Barta's bound for the XXZ model on an 18-site fragment of the honeycomb lattice

For 18 spins 1/2, H = Σ (SᵢˣSⱼˣ + SᵢʸSⱼʸ + 0.5 SᵢᶻSⱼᶻ) over 20 bonds: 1–2, 1–4, 2–5, 3–4, 4–7, 5–6, 5–8, 7–8, 7–9, 8–10, 9–11, 10–12, 11–12, 11–14, 12–15, 13–14, 14–17, 15–16, 15–18, 17–18. Bound the lowest energy E with total Sᶻ = 0, and the step from E to the lowest energy with Sᶻ = 1.

Bounds are rounded outwards (lower ones down, upper ones up) unless marked “about”, and the stars' minima are rounded down. Errors and the step's range come from the printed bounds.

Rotating the sublattice {1,3,5,7,10,11,13,15,17} by π about z (Marshall) makes every exchange element −1/2, so E ≥ min Hψ/ψ for any ψ > 0 on the 48,620 configurations with 9 spins down. If a counts antiparallel bonds, ψ = 1 has Hψ/ψ = 2.5 − 0.75a. As a is at most 20 and averages 20×2×9×9/(18×17) = 180/17, −12.5 ≤ E ≤ −5.441.

Take ψ = tᵃ with t = 1.27. Exchanging an antiparallel bond's spins adds −½t^(the change in a) to the diagonal energy. The worst configuration at each a:
a | configurations | down spins of the worst | Hψ/ψ
20 | 2 | {1,3,5,7,10,11,13,15,17} | −2.5 − ½(6t⁻² + 8t⁻³ + 6t⁻⁴) ≥ −7.466
18 | 36 | {2,4,6,7,10,11,13,15,17} | −2 − ½(3 + 4t⁻¹ + 4t⁻² + 4t⁻³ + 3t⁻⁴) ≥ −7.868
17 | 88 | {1,3,5,7,9,10,13,15,17} | −1.75 − ½(t³ + 1 + 2t⁻¹ + 8t⁻² + 4t⁻³ + t⁻⁴) ≥ −7.711
16 | 376 | {1,3,5,8,9,12,13,15,17} | −1.5 − ½(6 + 8t⁻¹ + 2t⁻²) ≥ −8.270
15 | 1160 | {2,4,6,7,9,10,13,15,17} | −1.25 − ½(t³ + t² + 3 + 5t⁻¹ + 4t⁻² + t⁻³) ≥ −8.034
14 | 2692 | {2,4,6,7,9,12,13,15,17} | −1 − ½(t⁴ + 2t + 5 + 4t⁻¹ + 2t⁻²) ≥ −8.266
13 | 4832 | {1,4,6,7,8,12,13,15,17} | −0.75 − ½(t³ + 3t² + 4 + 4t⁻¹ + t⁻²) ≥ −8.079
12 | 7324 | {1,4,6,7,9,12,13,15,17} | −0.5 − ½(t⁴ + 3t² + 2t + 3 + 2t⁻¹ + t⁻²) ≥ −8.088
11 | 8648 | {2,3,5,8,9,10,14,16,17} | −0.25 − ½(t³ + 6t² + 2 + 2t⁻¹) ≥ −7.901
10 | 8364 | {2,3,5,8,9,11,14,16,17} | −½(t⁴ + 6t² + 2t + 1) ≥ −7.910
9 | 6752 | {2,3,5,6,9,11,12,13,15} | 0.25 − ½(t⁴ + 2t³ + 3t² + t + 2) ≥ −7.154
8 | 4576 | {1,3,4,6,10,11,12,14,17} | 0.5 − ½(2t⁴ + 2t³ + 4t²) ≥ −7.376
7 | 2456 | {1,3,4,6,10…14} | 0.75 − ½(2t⁴ + 3t³ + 2t²) ≥ −6.537
6 | 988 | {1,2,3,4,10…14} | 1 − ½(2t⁴ + 4t³) ≥ −5.699
5 | 256 | {2,5…9,11,13,14} | 1.25 − ½(2t⁴ + 2t³ + t²) ≥ −4.207
4 | 58 | {1,3,4,7…12} | 1.5 − ½(3t⁴ + t²) ≥ −3.209
3 | 8 | {1…5,7,8,9,10} | 1.75 − ½(2t³ + t²) ≥ −1.105
2 | 4 | {1…9} | 2 − ½(2t³) ≥ −0.049
So E ≥ −8.270. Raising t worsens the row a = 14, and lowering it a = 16. Numerically, those values of a hold 19% and 14% of the true state's weight.

For comparison, a star of d bonds with Sᶻ = m has its lowest level at −Δ/4 − ½√((d+1)²/4 + (Δ² − 1)m²) if |m| ≤ (d − 1)/2, where Δ = 0.5 is the zz coupling. Its polarized states, at Δd/4, lie higher. H is the sum of the stars of 1, 2 and 3 bonds around {1,3,5,7,10,11,13,15,17}, with the minima −0.125 − 2/4, −0.125 − ½√(1.5² − 0.75×0.5²) and −0.125 − 4/4, so E ≥ −2×0.625 − 3×0.844 − 4×1.125 = −8.282.

The eigenvector certifies −7.02976 ≤ E ≤ −7.02975. Barta's and Rayleigh's bounds, each optimized, with parameters counted after symmetry and errors relative to that upper end:
  tᵃ (1 parameter, 0.1 s): −8.268 (18%) and −6.683 (4.9%)
  a factor per bond (6 parameters, 0.2 s): −7.735 (10%) and −6.812 (3.1%)
  + pairs at distance 2 (14 parameters, 0.3 s): −7.500 (6.7%) and −6.912 (1.7%)
  + all pairs (40 parameters, 2 s): −7.278 (3.5%) and −7.001 (0.41%)
Rayleigh's best t is about 1.401, and at its unrounded value Barta's bound is about −10.0.

With 8 spins down, such functions give [−7.147, −6.838]. So by them alone the step lies between −7.147 + 7.001 = −0.146 and −6.838 + 7.278 = 0.44, which doesn't even show its sign. That sector's eigenvector certifies [−6.86311, −6.86310], and the two eigenvectors narrow the difference to [0.16664, 0.16666].